Adding strictly correlated dipoles to 8 sites of a square lattice

A finite lattice model has any number of dipoles, at most one per site. The sites are A (2,0), B (0,1), C (1,1), D (2,1), E (7,0), F (8,0), G (6,1), H (7,1):

      A         E F
  B C D       G H

The dipolar pair energy 400/r³ is rounded to w = 400, 141, 50, 36, 6, 6, 3, 3, 2, 2, 1, 1, 1 at squared distances r² = 1, 2, 4, 5, 16, 17, 25, 26, 36, 37, 49, 50, 65. For 0 ≤ x ≤ 1 the mean occupations are ρ = A x, B 0.9, C 0.5, D x, E 0.4, F x, G 0.8, H 0.5. A plan is a mixture of configurations (lists of occupied sites) with these means, and V(x) is the least mean repulsion of any plan.

The pair energies are
   B   C   D E   F   G   H
A 36 141 400 3   2   6   3
B    400  50 1   1   2   1
C        400 2   1   3   2
D            3   2   6   3
E              400 141 400
F                   36 141
G                      400

Lower bounds. For a potential u on the sites, let c be the least of repulsion minus summed u over the 256 configurations. Averaging over a plan gives V(x) ≥ c + Σ u_i ρ_i(x), a line of slope u_A + u_D + u_F. Each u below is optimal at the stated x, and a configuration that attains c is in brackets.
1. At x = 0, u = (42, 403, 405, 56, 144, 38, 405, 403) has c = 40 − 848 = −808 (ABH) and Σuρ = 1148.3 + 136x, so V ≥ 340.3 + 136x.
2. At x = 1, u = (588, 490, 947, 861, 550, 442, 453, 550) has c = 2036 − 4331 = −2295 (ABCDEFG) and Σuρ = 1771.9 + 1891x, so V ≥ −523.1 + 1891x.
3. Lines 1 and 2 cross at x ≈ 0.49, where u = (187, 439, 546, 201, 287, 180, 446, 546) has c = 735 − 1905 = −1170 (ABCEG) and Σuρ = 1412.7 + 568x, so V ≥ 242.7 + 568x.
4. Lines 1 and 3 cross at x ≈ 0.23, where u = (45, 403, 405, 59, 250, 144, 408, 509) has c = 189 − 1106 = −917 (ABEG) and Σuρ = 1246.1 + 248x, so V ≥ 329.1 + 248x.
5. Lines 2 and 3 cross at x ≈ 0.58, where u = (443, 439, 791, 702, 287, 180, 446, 546) has c = 735 − 2406 = −1671 (ABCEG) and Σuρ = 1535.2 + 1325x, so V ≥ −135.8 + 1325x.
6. Lines 3 and 4 cross at x = 0.27, where u = (149, 403, 509, 163, 250, 144, 408, 509) has c = 189 − 1210 = −1021 (ABEG) and Σuρ = 1298.1 + 456x, so V ≥ 277.1 + 456x.
7. Lines 2 and 5 cross at x ≈ 0.68, where u = (446, 454, 806, 719, 547, 440, 449, 547) has c = 1175 − 3142 = −1967 (ABCEFG) and Σuρ = 1663.1 + 1605x, so V ≥ −303.9 + 1605x.
8. Lines 3 and 6 cross at x ≈ 0.31, where u = (184, 438, 544, 198, 285, 179, 443, 544) has c = 728 − 1889 = −1161 (ABCFH) and Σuρ = 1406.6 + 561x, so V ≥ 245.6 + 561x.
9. Lines 5 and 7 cross at x ≈ 0.60, where u = (445, 453, 805, 718, 546, 439, 448, 546) has c = 735 − 2697 = −1962 (ABCEG) and Σuρ = 1660 + 1602x, so V ≥ −302 + 1602x.
10. Lines 2 and 7 cross at x ≈ 0.77, where u = (550, 454, 910, 823, 547, 440, 449, 547) has c = 1175 − 3350 = −2175 (ABCEFG) and Σuρ = 1715.1 + 1813x, so V ≥ −459.9 + 1813x.
11. Lines 3 and 8 cross at x ≈ 0.41, where u = (186, 439, 546, 200, 286, 179, 445, 545) has c = 735 − 1902 = −1167 (ABCEG) and Σuρ = 1411 + 565x, so V ≥ 244 + 565x.
12. Lines 2 and 10 cross at x ≈ 0.81, where u = (585, 488, 944, 858, 548, 441, 450, 548) has c = 1583 − 3864 = −2281 (ABCDFH) and Σuρ = 1764.4 + 1884x, so V ≥ −516.6 + 1884x.
13. Lines 10 and 12 cross at x ≈ 0.80, where u = (551, 454, 910, 824, 548, 441, 450, 548) has c = 1175 − 3354 = −2179 (ABCEFG) and Σuρ = 1716.8 + 1816x, so V ≥ −462.2 + 1816x.
14. Lines 2 and 12 cross at x ≈ 0.93, where u = (587, 489, 946, 860, 549, 441, 452, 549) has c = 1594 − 3883 = −2289 (ABCDEG) and Σuρ = 1768.8 + 1888x, so V ≥ −520.2 + 1888x.

Upper bounds. At both ends, and wherever the highest line changes, a plan attains it:
x = 0: 0.3 BEG + 0.2 BCH + 0.2 BGH + 0.1 BCEG + 0.1 BCG + 0.1 CGH costs 0.3·144 + 0.2·403 + 0.2·403 + 0.1·549 + 0.1·405 + 0.1·405 = 340.3.
Lines 1 and 4, x = 11.2/112 = 0.1: 0.4 BCEG + 0.3 BGH + 0.1 ABH + 0.1 BDH + 0.1 CFG costs 0.4·549 + 0.3·403 + 0.1·40 + 0.1·54 + 0.1·40 = 353.9.
Lines 4 and 6, x = 52/208 = 0.25: 0.4 BCEG + 0.25 ABGH + 0.15 BDFH + 0.05 BDFG + 0.05 BDH + 0.05 CFG + 0.05 CGH costs 0.4·549 + 0.25·448 + 0.15·198 + 0.05·97 + 0.05·54 + 0.05·40 + 0.05·405 = 391.1.
Lines 6 and 8, x = 31.5/105 = 0.3: 0.4 BCEG + 0.2 ABGH + 0.1 ACFH + 0.1 BDFG + 0.1 BDFH + 0.1 BDGH costs 0.4·549 + 0.2·448 + 0.1·290 + 0.1·97 + 0.1·198 + 0.1·462 = 413.9.
Lines 8 and 11, x = 1.6/4 = 0.4: 0.3 BDEG + 0.2 ABCFH + 0.1 ABGH + 0.1 ACFG + 0.1 BCEG + 0.1 BCFGH + 0.1 BDGH costs 0.3·203 + 0.2·728 + 0.1·448 + 0.1·189 + 0.1·549 + 0.1·987 + 0.1·462 = 470.
Lines 11 and 3, x = 1.3/3 = 13/30: 0.4 BDEG + 0.2 ABCFH + 2/15 BCFGH + 1/15 ABCFG + 1/15 ABGH + 1/15 ACGH + 1/30 ACFG + 1/30 BDGH costs 0.4·203 + 0.2·728 + (2/15)·987 + (1/15)·628 + (1/15)·448 + (1/15)·555 + (1/30)·189 + (1/30)·462 = 2933/6.
Lines 3 and 5, x = 378.5/757 = 0.5: 0.3 BDEG + 0.2 ABCFH + 0.2 BDFGH + 0.1 ABCEG + 0.1 ABCFG + 0.1 ACGH costs 0.3·203 + 0.2·728 + 0.2·642 + 0.1·735 + 0.1·628 + 0.1·555 = 526.7.
Lines 5 and 9, x = 166.2/277 = 0.6: 0.4 ABCEG + 0.3 BDFGH + 0.2 ABDFH + 0.1 CDFG costs 0.4·735 + 0.3·642 + 0.2·639 + 0.1·448 = 659.2.
Lines 9 and 7, x = 1.9/3 = 19/30: 11/30 ABCEG + 7/30 BDFGH + 0.2 ABDFH + 1/15 ABDFG + 1/15 CDFGH + 1/30 BCDFG + 1/30 CDEFG costs (11/30)·735 + (7/30)·642 + 0.2·639 + (1/15)·541 + (1/15)·994 + (1/30)·901 + (1/30)·994 = 712.6.
Lines 7 and 10, x = 156/208 = 0.75: 0.25 ABCFGH + 0.2 ABDEG + 0.2 ABDFH + 0.1 ABDFG + 0.1 CDEFG + 0.05 BCDEFG + 0.05 BCDEG + 0.05 BCDFGH costs 0.25·1175 + 0.2·648 + 0.2·639 + 0.1·541 + 0.1·994 + 0.05·1448 + 0.05·1008 + 0.05·1448 = 899.85.
Lines 10 and 13, x = 2.3/3 = 23/30: 7/30 ABCFGH + 7/30 ABDEG + 0.2 ABDFH + 0.1 BCDEFG + 1/15 ABDFG + 1/15 BCDFGH + 1/15 CDEFG + 1/30 ACDFG costs (7/30)·1175 + (7/30)·648 + 0.2·639 + 0.1·1448 + (1/15)·541 + (1/15)·1448 + (1/15)·994 + (1/30)·997 = 13951/15.
Lines 13 and 12, x = 54.4/68 = 0.8: 0.2 ABCFGH + 0.2 ABDEG + 0.2 ABDFH + 0.2 BCDEFG + 0.1 ABDFGH + 0.1 ACDFG costs 0.2·1175 + 0.2·648 + 0.2·639 + 0.2·1448 + 0.1·1089 + 0.1·997 = 990.6.
Lines 12 and 14, x = 3.6/4 = 0.9: 0.3 ABDFGH + 0.2 ABCDFH + 0.1 ABCEFG + 0.1 ABDEFG + 0.1 ABDEG + 0.1 ACDFG + 0.1 BCDEFG costs 0.3·1089 + 0.2·1583 + 0.1·1175 + 0.1·1089 + 0.1·648 + 0.1·997 + 0.1·1448 = 1179.
Lines 14 and 2, x = 2.9/3 = 29/30: 0.3 ABDEFG + 0.2 ABCDFH + 0.2 ABDFGH + 0.1 ABCDFG + 0.1 ACDFGH + 1/30 ABCDEG + 1/30 ABCEFG + 1/30 BCDEFG costs 0.3·1089 + 0.2·1583 + 0.2·1089 + 0.1·1486 + 0.1·1546 + (1/30)·1594 + (1/30)·1175 + (1/30)·1448 = 19573/15.
x = 1: 0.3 ABDEFG + 0.2 ABCDFH + 0.2 ABDFGH + 0.1 ABCDEFG + 0.1 ABCDFG + 0.1 ACDFGH costs 0.3·1089 + 0.2·1583 + 0.2·1089 + 0.1·2036 + 0.1·1486 + 0.1·1546 = 1367.9.
Mixing neighbouring plans attains it in between, so V is exact throughout. Its greatest sag below its end-to-end chord is 327.4, and relative to that the largest gap was 35% with 2 lines, 18% with 3 or 4, 7.2% with 5 or 6, 1.0% with 7 to 9, 0.25% with 10 or 11 and 0.035% with 12 or 13.

At a kink two potentials are optimal, so their difference stops a combination of counts n from fluctuating:
x | slope | in every optimal plan
0.1 | 136 → 248 | 106n(EFH) + 3n(ADG) = 109
0.25 | 248 → 456 | n(ACD) = 1
0.3 | 456 → 561 | n(ABCDEFGH) = 4
0.4 | 561 → 565 | 2n(ACDG) + n(BEH) = 6
13/30 | 565 → 568 | n(ADEFGH) = 3
0.5 | 568 → 1325 | 501n(D) + 256n(A) + 245n(C) = 501, and also n(AD) = 1
0.6 | 1325 → 1602 | 259n(EF) + 16n(D) + 14n(BC) + 2n(AG) = 291, and also n(EF) = 1
19/30 | 1602 → 1605 | n(ABCDEFGH) = 5
0.75 | 1605 → 1813 | n(ACD) = 2
23/30 | 1813 → 1816 | n(ADEFGH) = 4
0.8 | 1816 → 1884 | n(ABCD) = 3
0.9 | 1884 → 1888 | 2n(ACDG) + n(BEH) = 8
29/30 | 1888 → 1891 | n(ABCDEFGH) = 6
For any bias b between 568 and 1325, V(x) − bx is least at x = 0.5. Of the slope's overall rise of 1755, the kinks where the total number is sharp carry 105 at x = 0.3 (four dipoles), 3 at x = 19/30 (five dipoles) and 3 at x = 29/30 (six dipoles).